Local-energy lower bounds in the ³Pᵉ sector of (τ⁻, τ⁻, ⁷Li)

Particles 1 and 2 are taus of mass 1, and 3 is a ⁷Li nucleus of mass 3.677, idealized as nonrelativistic point charges in continuous space. With ħ, e and the tau's mass set to 1,
H = p₁²/2 + p₂²/2 + p₃²/7.354 − 3/r₁ − 3/r₂ + 1/r₁₂,
where r₁ and r₂ are measured from particle 3 and p₃ = −p₁ − p₂.
The ³Pᵉ sector has L = 1, even parity and antisymmetry in the positions of 1 and 2. It has no s orbitals, so its continuum starts at E∞ = −0.88446119…, the 2p energy of (τ⁻, ⁷Li), whose reduced mass is about 0.7862. Bound the bottom E₁ of its spectrum from below without knowing any higher level, with gaps relative to the binding energy B = E∞ − E₁.

Bounds and the final range are rounded outwards (lower ends down, upper ends up). Gaps come from the printed numbers.

Barta's inequality. Every function of the sector with L_z = 1 is A times a function of r₁, r₂, r₁₂, with wⱼ = xⱼ + iyⱼ and A = w₁z₂ − z₁w₂. Take φ = N exp(−S) with N = A, which needn't be normalizable. Writing ψ = φf gives ⟨H⟩ = ∫ |φ|² Σᵢ|∇ᵢf|²/(2mᵢ) + ⟨Hφ/φ⟩, so E₁ is at least the infimum of the local energy Hφ/φ = V + Σᵢ(ΔᵢS − |∇ᵢS|² + 2∇ᵢS·∇ᵢN/N)/(2mᵢ), as the kinetic energy annihilates N. The poles of the potential V cancel if S's slope in each distance is exactly that pair's reduced mass times its attraction, divided by 1 plus the order of N's zero where that pair meets, here (3677/4677) × 3/2 and −0.5 × 1/2. That gives S₀ ≈ 1.17928r₁ + 1.17928r₂ − 0.25r₁₂ and, with θᵢ the angle at particle i,
Hφ/φ ≈ −1.831 + 0.295 cos θ₁ + 0.295 cos θ₂ − 0.378 cos θ₃.
This is least on a straight line, since a stationary triangle would need all three cosines' coefficients to share a strict sign. With particle 1, 2 or 3 in the middle it is −2.209, −2.209 or −0.863, so E₁ ≥ −2.21. Dropping the repulsion and p₃² gives −2.25, which is worse. From above, 145 Hylleraas terms give E₁ ≤ −1.411047, which sets the scale B ≈ 0.5266.

Cubic corrections. Take S = S₀ + P/(ℓ² + r₁² + r₂²) with ℓ = 4, where the cubic P leaves those slopes unchanged wherever two particles meet. Hφ/φ is concave in P, so the best P solves a convex problem. Its terms were dropped one at a time, always the one least missed on a sample of triangles. The table admits them in the reverse order, and gives the best bound so far:
term added | E₁ ≥ | gap/B
r₁₂² | −2.21 | 1.5
(r₁³ + r₂³) | −1.826 | 0.79
(r₁ + r₂)(r₁r₂ − r₁₂²) | −1.689 | 0.53
r₁₂³ | −1.688 | 0.53
[r₁r₂(r₁ + r₂ − r₁₂) + r₁₂(r₁² + r₂²)/2] | −1.576 | 0.31
(r₁² + r₂²) | −1.551 | 0.27
With all the terms, ℓ = 0.7 gives −1.604, ℓ = 2 gives −1.564, ℓ = 8 gives −1.598 and ℓ = 20 gives −1.789.

Certificates. Clearing denominators turns Hφ/φ − E into a polynomial of degree 11, and its Bernstein coefficients are checked to be nonnegative on boxes of size and shape that cover all triangles, however large. With P's coefficients rounded, which can cost a little,
P = 1.3r₁₂² − 0.57(r₁³ + r₂³) proves E₁ ≥ −1.833;
P = 1.1r₁₂² − 0.26(r₁³ + r₂³) − 0.07(r₁ + r₂)(r₁r₂ − r₁₂²) proves E₁ ≥ −1.701;
P = 0.58(r₁² + r₂²) + 0.91r₁₂² − 0.46(r₁³ + r₂³) − 0.16r₁₂³ − 0.26(r₁ + r₂)(r₁r₂ − r₁₂²) + 0.3[r₁r₂(r₁ + r₂ − r₁₂) + r₁₂(r₁² + r₂²)/2] proves E₁ ≥ −1.554. On a few triangles, the local energy of S₀ compares as follows with that for the last P, whose three parts use the unrounded slopes:
r₁, r₂, r₁₂ | Hφ/φ for S₀ | S's three slopes | V | terms linear in S | quadratic term | Hφ/φ
1, 2, 1 | −2.21 | 1.18, 1.06, −0.105 | −3.50 | 3.93 | −1.96 | −1.53
1, 2, 2 | −1.59 | 1.18, 1.07, −0.0124 | −4.00 | 4.30 | −1.69 | −1.39
1, 5, 4 | −2.21 | 1.20, 0.736, 0.0948 | −3.350 | 3.493 | −1.457 | −1.314
3, 4, 5 | −1.42 | 1.03, 0.862, 0.127 | −1.55 | 1.40 | −1.33 | −1.48
4, 5, 1 | −2.21 | 1.05, 0.887, −0.142 | −0.350 | 0.568 | −1.495 | −1.277
6, 8, 10 | −1.42 | 0.993, 0.759, 0.126 | −0.78 | 0.64 | −1.16 | −1.30

What holds the cubic bound down at ℓ = 4. The dual optimum (uncertified) is a distribution over the triangles where Hφ/φ is least, here with r₁ ≤ r₂. Each row merges nearby triangles and shows the heaviest:
weight | r₁, r₂, r₁₂
63% | 2.57, 2.57, 4.13
24% | 0.94, 1.50, 0.56 (flat)
13% | infinitely large, as ≈ 0 : 1.00 : 1.00 (flat)
< 1% | all others

Higher degrees. Take S = S₀ + P/(ℓ² + r₁² + r₂²)ⁿ, with P of degree 2n + 1 and ℓ from a coarse scan:
n | coefficients | ℓ | E₁ ≥ | gap/B | seconds
1 | 6 | 4 | −1.551 | 0.27 | 0.7
2 | 23 | 3 | −1.4266 | 0.030 | 2
3 | 55 | 2 | −1.41362 | 0.0049 | 10
4 | 106 | 2 | −1.411457 | 7.8e-4 | 50
So −1.411457 ≤ E₁ ≤ −1.411047. The binding energy lies between 0.526585 and 0.526996.